Completing the square for H₄³⁺ as a piece of the face-centred cubic lattice

Nuclei 1–4, each of charge 1, are fixed at (0,1,0), (1,0,0), (2,0,1) and (3,1,1), in units of 1.5/√2. An electron in ℝ³, at distances r₁, …, r₄ from them, has H = −½Δ − 1/r₁ − 1/r₂ − 1/r₃ − 1/r₄ in atomic units. We bound its ground energy E from below by an inequality that holds point by point.

Bounds are rounded outwards (lower ones down, upper ones up), and the proved floor on W also leaves a small margin. Gaps, and the percentages of them closed, come from the printed numbers.

For any real vector field F, ‖∇ψ + Fψ‖² ≥ 0 shows that E is at least the infimum of W = V + ½div F − ½|F|², V being H's potential. With unit vectors uᵢ pointing away from the nuclei, div uᵢ = 2/rᵢ. So F = u₁ + u₂ + u₃ + u₄ cancels V exactly, but reaches |F| = 4 far away and proves only E ≥ −8.

The point group C₂ makes the sites within {1,4} and {2,3} equivalent. The distances are
site | to 1 | to 2 | to 3 | to 4
1 | 0 | 1.5 | 2.60 | 3.35
2 | 1.5 | 0 | 1.5 | 2.60

Keep those cusps but let F = Σ fᵢuᵢ weaken with tᵢ = rᵢ/(rᵢ + 2). Then V + ½div F = Σ [(fᵢ − Zᵢ)/rᵢ + ½uᵢ·∇fᵢ], Zᵢ being the charges. Tuning the coefficients, and then searching among round ones nearby, gives
f₁ = 1 − t₁ − 2.5t₁² + 1.5t₁t₂ − 0.5t₁t₃ + t₁t₄,
f₂ = 1 − 2t₂ − 3t₂² + 1.5t₂t₁ + 3t₂t₃ + t₂t₄,
and the others by symmetry. Far away every t is 1, so Σ fᵢ = 2×(−0.5) + 2×1.5 = 2 and W = −2. At some nearer points, in floating point, with W from the two rounded columns before it:
point | all tᵢ | all fᵢ | V + ½div F | ½F² | W
centroid | 0.47 0.31 0.31 0.47 | 0.35 0.74 0.74 0.35 | −2.084 | 0.206 | −2.290
midway 1–2 | 0.27 0.27 0.50 0.59 | 0.75 0.91 0.25 0.05 | −1.790 | 0.092 | −1.882
midway 2–3 | 0.50 0.27 0.27 0.50 | 0.27 0.79 0.79 0.27 | −2.079 | 0.040 | −2.119
midway 1–3 | 0.39 0.27 0.39 0.53 | 0.51 0.86 0.54 0.22 | −2.005 | 0.335 | −2.340
midway 1–4 | 0.46 0.39 0.39 0.46 | 0.41 0.66 0.66 0.41 | −1.851 | 0.583 | −2.434
At a nucleus W stays finite, but can depend on the direction of approach: −1.87 ± 0.33 at 1 and −2.12 ± 0.21 at 2. The lowest value that a search finds is −2.530, at the distances 2.9, 1.5, 0.55, 1.7 from the nuclei. Points prove nothing between them, so interval arithmetic covers space, up to symmetry, with about 60000 boxes, and proves W ≥ −2.54 in all of them and beyond. Hence E ≥ −2.54.

W is concave in the coefficients, so tuning them is a convex problem. The proved floors below come from unrounded coefficients, tuned with a penalty on their size and a margin far away to spare boxes; the last column is the optimum without those, on sample points and uncertified. If ten million boxes give no proof, the penalty is raised, and the table counts only the last try. Gaps are measured from the top of −2.3279 ≤ E ≤ −2.3242, which 12 Sturmian shells give in 1.5 s.
terms in fᵢ | coefficients | E ≥ | gap/(−E) | boxes | time | optimum
tᵢ | 2 | −3.67 | 58% | 2000 | 0.2 s | −3.65
up to tᵢ² | 4 | −3.38 | 45% | 7000 | 0.2 s | −3.33
up to tᵢ⁴ | 8 | −2.73 | 17% | 60000 | 0.3 s | −2.70
up to tᵢ², tᵢtⱼ | 10 | −2.5 | 7.6% | 60000 | 0.6 s | −2.48
up to tᵢ³, tᵢtⱼ | 12 | −2.44 | 5.0% | 200000 | 1.1 s | −2.43
up to tᵢ⁴, tᵢtⱼ, tᵢ²tⱼ, tᵢtⱼ² | 26 | −2.362 | 1.6% | 2000000 | 5.3 s | −2.360

From the optimum −3.33, two more powers of tᵢ close 63% of the gap, and the products tᵢtⱼ instead close 85%. In the second row, 55% of the optimum's Lagrange multipliers sit within 0.1 of {2,3}, where W swings over −2.49 ± 0.84 with the direction. With the products that swing is ± 0.21. Leaving out one product and its symmetric partners lowers the optimum −2.48 to −2.61 for t₁t₂ (1.5 apart) and −2.56 for t₂t₃ (1.5 apart), but widens the fourth row's optimal gap by under a fifth for t₁t₃ (2.60 apart) or t₁t₄ (3.35 apart).